7 to 54 fermions held together by a power-law potential

N identical fermions move in the three-dimensional continuum at zero total momentum, with H = Σpᵢ²/2m + Σv(rᵢⱼ) over all pairs and v(r) = r³. Units are ħ = m = 1. They have four spin states. Bound the bottom E of the spectrum when these hold 2 + 2 + 2 + 1, 5 + 5 + 4 + 3, 7 + 7 + 4 + 1 or 20 + 18 + 8 + 8 particles.

Bounds are rounded outwards (lower ones down, upper ones up), with each boson energy in the summary rounded up. Gaps come from the printed numbers.

Pairs. At zero total momentum H is the sum over pairs of ap² + v with a = 2/N (Hall–Post), so an even pair is above that operator's lowest even level, and an odd pair above its lowest odd one. Even pairs outnumber odd ones by at most Σ(column − row) over the Young diagram whose columns are the spin populations.
Stars. H is also half the sum, over each choice of a central particle, of the others moving independently around it in ap² + v with a = 1/(N − 1) (Lévy-Leblond). They must fill its levels by Pauli's rule. Let Fₙ be the sum of the lowest n states; labels such as 1p count the levels within a partial wave. A spin state with n particles then contributes [(N − n)Fₙ + nFₙ₋₁]/2.
Upper bounds come from determinants of oscillator orbitals, the lowest being exp(−r²/2s), filled in the order x, y, z, xx, xy, xz, yy, …. With Q quanta, their internal kinetic energy is (Q + (3/2)(N − 1))/2s, and their potential energy is a sum of Talmi integrals Iₖ, the means of v in the densities r²ᵏ exp(−r²/2s). As v is convex in r², any tangent α + λr² lies below it, and that solvable problem bounds E from the same side (envelope theory).

N = 2 + 2 + 2 + 1. At a = 2/7 the even and odd levels are at least 1.627 and 2.919. The diagram gives 6, so on average at least 7.5 of the 21 pairs are odd, and E ≥ 13.5 × 1.627 + 7.5 × 2.919 ≥ 43.85. At a = 1/6 the lowest states are at or above 1.177 (1s) and 2.113 (1p ×3), so E ≥ 7.5 F₂ + 6 F₁ = 7.5 × 3.290 + 6 × 1.177 ≥ 31.73. The determinant has Q = 3 and ⟨H⟩ = 6/s + (51/4)I₀ + 6I₁ + (9/4)I₂. At s = 0.208, I₀, I₁, … ≈ 0.6055, 1.211, 1.938, so ⟨H⟩ ≈ 28.85 + 19.35 and E ≤ 48.20. The tangent at r = 0.946 has α ≈ −0.4233 and λ ≈ 1.419, so E ≥ 21α + 12√(14λ) ≥ 44.59.

N = 5 + 5 + 4 + 3. At a = 2/17 the even and odd levels are at least 0.955 and 1.714. The diagram gives −7, so on average at least 71.5 of the 136 pairs are odd, and E ≥ 64.5 × 0.955 + 71.5 × 1.714 ≥ 184.1. At a = 1/16 the lowest states are at or above 0.653 (1s), 1.173 (1p ×3) and 1.733 (1d ×5), so E ≥ 12 F₅ + 11.5 F₄ + 9 F₃ + 1.5 F₂ = 12 × 5.905 + 11.5 × 4.172 + 9 × 2.999 + 1.5 × 1.826 ≥ 148.5. The determinant has Q = 15 and ⟨H⟩ = 19.5/s + (3113/64)I₀ + (967/16)I₁ + (491/32)I₂ + (159/16)I₃ + (105/64)I₄. At s = 0.141, I₀, I₁, … ≈ 0.3380, 0.6759, 1.081, 1.545, 2.060, so ⟨H⟩ ≈ 138.30 + 92.61 and E ≤ 231.0. The tangent at r = 0.859 has α ≈ −0.31692 and λ ≈ 1.2885, so E ≥ 136α + 39√(34λ) ≥ 215.0.

N = 7 + 7 + 4 + 1. At a = 2/19 the even and odd levels are at least 0.893 and 1.603. The diagram gives −30, so on average at least 100.5 of the 171 pairs are odd, and E ≥ 70.5 × 0.893 + 100.5 × 1.603 ≥ 224.0. At a = 1/18 the lowest states are at or above 0.609 (1s), 1.093 (1p ×3) and 1.615 (1d ×5), so E ≥ 12 F₇ + 7 F₆ + 7.5 F₄ + 2 F₃ + 9 F₁ = 12 × 8.733 + 7 × 7.118 + 7.5 × 3.888 + 2 × 2.795 + 9 × 0.609 ≥ 194.8. The determinant has Q = 21 and ⟨H⟩ = 24/s + (3153/64)I₀ + (1291/16)I₁ + (299/32)I₂ + (427/16)I₃ + (321/64)I₄. At s = 0.132, I₀, I₁, … ≈ 0.30612, 0.61224, 0.97958, 1.3994, 1.8659, so ⟨H⟩ ≈ 181.82 + 120.34 and E ≤ 302.2. The tangent at r = 0.869 has α ≈ −0.3281 and λ ≈ 1.304, so E ≥ 171α + 48√(38λ) ≥ 281.7.

N = 20 + 18 + 8 + 8. At a = 1/27 the even and odd levels are at least 0.4776 and 0.8570. The diagram gives −341, so at least 886 of the 1431 pairs are odd, and E ≥ 545 × 0.4776 + 886 × 0.8570 ≥ 1019. At a = 1/53 the lowest states are at or above 0.3186 (1s), 0.5718 (1p ×3), 0.8449 (1d ×5), 0.8793 (2s), 1.1334 (1f ×7) and 1.1782 (2p ×3), so E ≥ 17 F₂₀ + 10 F₁₉ + 18 F₁₈ + 9 F₁₇ + 46 F₈ + 8 F₇ = 17 × 18.6062 + 10 × 17.4280 + 18 × 16.2498 + 9 × 15.0716 + 46 × 5.4136 + 8 × 4.5687 ≥ 1204. The determinant has Q = 106 and ⟨H⟩ ≈ 92.75/s + 31452 s^(3/2). At s = 0.0827, ⟨H⟩ ≈ 1122 + 748 and E ≤ 1870. The tangent at r = 0.787 has α ≈ −0.24372 and λ ≈ 1.1805, so E ≥ 1431α + 185.5√(108λ) ≥ 1745.

Summary. The first bound puts every pair in the even level. The gap is between the best lower bound and the upper one, relative to the trial state's kinetic energy.
N | no Pauli rule | parity | stars | envelope | upper bound | gap
2 + 2 + 2 + 1 | 34.16 | 43.85 | 31.73 | 44.59 | 48.20 | 13% (envelope)
5 + 5 + 4 + 3 | 129.8 | 184.1 | 148.5 | 215.0 | 231.0 | 12% (envelope)
7 + 7 + 4 + 1 | 152.7 | 224.0 | 194.8 | 281.7 | 302.2 | 11% (envelope)
20 + 18 + 8 + 8 | 683 | 1019 | 1204 | 1745 | 1870 | 11% (envelope)
Subtracting the energy of a Gaussian state of as many bosons proves that antisymmetry costs at least 44.59 − 34.29 = 10.30 for N = 7, 215.0 − 130.4 = 84.6 for N = 17, 281.7 − 153.4 = 128.3 for N = 19 and 1745 − 686 = 1059 for N = 54.